Deep tunnelling of CD₃ in 1-iodopropane

The CD₃ group of 1-iodopropane (SMILES CCCI), with the dihedral I–C–C–C near 180°, turns about its C–C bond. In cm⁻¹, on 2π-periodic functions,

H = −3.5 d²/dφ² + V, V = 1056(1 − cos 3φ)/2 + 4(1 − cos 6φ)/2.

V was fitted to MP2/def2-TZVP energies along a relaxed scan, and F = 3.5 comes from the reduced moment of inertia; the rounded numbers define H.

The ground state, of energy E₀, has period 2π/3. The lowest level whose state gains a phase exp(2πi/3) over that angle lies higher by δ. Bound δ without subtracting two energies. All claims are about this model, not about experiment.

Bounds on E₀, δ and the integrals M and R are rounded outwards (lower ones down, upper ones up), but the tabulated q± and ψ± to the nearest. Ratios, percentages and bounds on δ come from the printed numbers.

Put θ = 3φ, let ψ be the ground state, and write M = ∫ψ² dθ and R = ∫ψ⁻² dθ over one period. Write the other state as fψ, with f(θ + 2π) = exp(2πi/3)f(θ). Then δ = min 31.5∫ψ²|f′|²/∫ψ²|f|². Over any period f changes by √3|f|, so by Cauchy–Schwarz 3|f|² ≤ R∫ψ²|f′|², and δ ≥ 94.5/(MR). Since 4·4 < 1056, V rises all the way from θ = 0 to π, and ψ falls. Now try f = 1 + (exp(2πi/3) − 1)t, with t(θ) = R⁻¹∫₀^θ ψ⁻². It has |f|² = 1 − 3t(1 − t), and ψ²t ≤ θ/R up to π, so ∫ψ²|f|² ≥ M − 3π²/R and δ ≤ 94.5/(MR − 3π²).

A rough E₀ is enough. With c = cos θ, exp(2.8c) has local energy 285.04 − 439.8c + 242.96c² ≥ 86, which is Barta's lower bound. The state cos^10(θ/2) has ⟨c⟩ = 10/11 and energy 31.5·10²/76 + 1056/22 + 4·21/(11·12) ≈ 41.45 + 48.00 + 0.64. So 86 ≤ E₀ ≤ 90.1.

Start at the barrier top with ψ = 1, ψ′ = 0, and follow ψ″ = qψ, q = (V − E₀)/31.5, into the well. By Sturm's comparison a larger q makes ψ larger. On 8 steps of 22.5°, use q₊ = (max V − 86)/31.5 or q₋ = (min V − 90.1)/31.5, with values of ψ± at each step's end:

θ | V | q₋ | q₊ | ψ₋ | ψ₊
180° to 157.5° | 1056.0 to 1016.4 | 29.41 | 30.79 | 4.26 | 4.48
157.5° to 135° | 1016.4 to 903.4 | 25.82 | 29.54 | 31.9 | 37.7
135° to 112.5° | 903.4 to 733.5 | 20.42 | 25.95 | 200 | 288
112.5° to 90° | 733.5 to 532.0 | 14.03 | 20.55 | 957 | 1810
90° to 67.5° | 532.0 to 329.4 | 7.595 | 14.16 | 3290 | 8730
67.5° to 45° | 329.4 to 156.6 | 2.113 | 7.726 | 7740 | 30200
45° to 22.5° | 156.6 to 40.8 | −1.566 | 2.243 | 12000 | 71800
22.5° to 0° | 40.8 to 0.0 | −2.860 | −1.436 | held | 113000

The first entries are cosh(5.423π/8) and cosh(5.549π/8). ψ₋ is held constant from the step on which it would turn down, since the true ψ keeps rising. Integrating exactly, M ≤ 2∫ψ₊² ≤ 9.46×10⁹ and R ≤ 2∫ψ₋⁻² ≤ 0.3692, which already proves δ ≥ 2.70×10⁻⁸ cm⁻¹. The table refines the steps, and its starred rows use 89.781 ≤ E₀ ≤ 89.782, from 13 plane waves and a Schur complement.

steps | M | R | δ | upper/lower | time
8 | [2.22×10⁸, 9.46×10⁹] | [0.3605, 0.3692] | [2.70×10⁻⁸, 1.19×10⁻⁶] | 44 | 2 ms
20 | [7.31×10⁸, 3.44×10⁹] | [0.3607, 0.3633] | [7.56×10⁻⁸, 3.59×10⁻⁷] | 4.7 | 2 ms
100 | [1.32×10⁹, 1.96×10⁹] | [0.3610, 0.3622] | [1.33×10⁻⁷, 1.99×10⁻⁷] | 1.50 | 8 ms
500 | [1.48×10⁹, 1.75×10⁹] | [0.36118, 0.36202] | [1.49×10⁻⁷, 1.77×10⁻⁷] | 1.19 | 40 ms
2500 | [1.52×10⁹, 1.71×10⁹] | [0.36120, 0.36199] | [1.52×10⁻⁷, 1.73×10⁻⁷] | 1.14 | 200 ms
2500* | [1.532×10⁹, 1.550×10⁹] | [0.361915, 0.361928] | [1.684×10⁻⁷, 1.705×10⁻⁷] | 1.012 | 200 ms
20000* | [1.5398×10⁹, 1.5422×10⁹] | [0.3619206, 0.3619223] | [1.6930×10⁻⁷, 1.6958×10⁻⁷] | 1.0017 | 1.5 s

At 2500 steps the rough E₀ accounts for 91% of ln(upper/lower). In the end E₀ is known to 0.001 cm⁻¹ and δ to 2.8×10⁻¹⁰, or 0.17% of itself; subtraction would need both levels to 12 digits (uncertified, it gives 1.6944×10⁻⁷). Half a tunnelling period of the CD₃ group in 1-iodopropane is about 9.9×10⁻⁵ s. Mathieu's deep-well formula 189·√(2/π)·s^(3/4)·exp(−4√s), with s = 1056/31.5 ≈ 33.5238 and the term 4(1 − cos 6φ)/2 ignored, gives 1.84×10⁻⁷, or 1.09 times the lower bound.

Gaps and ratios use the printed bounds unless stated. Intermediate decimals and uncertified values are each rounded from full precision. The final bounds are the row with 20000 steps, and the worked staircase is the first row.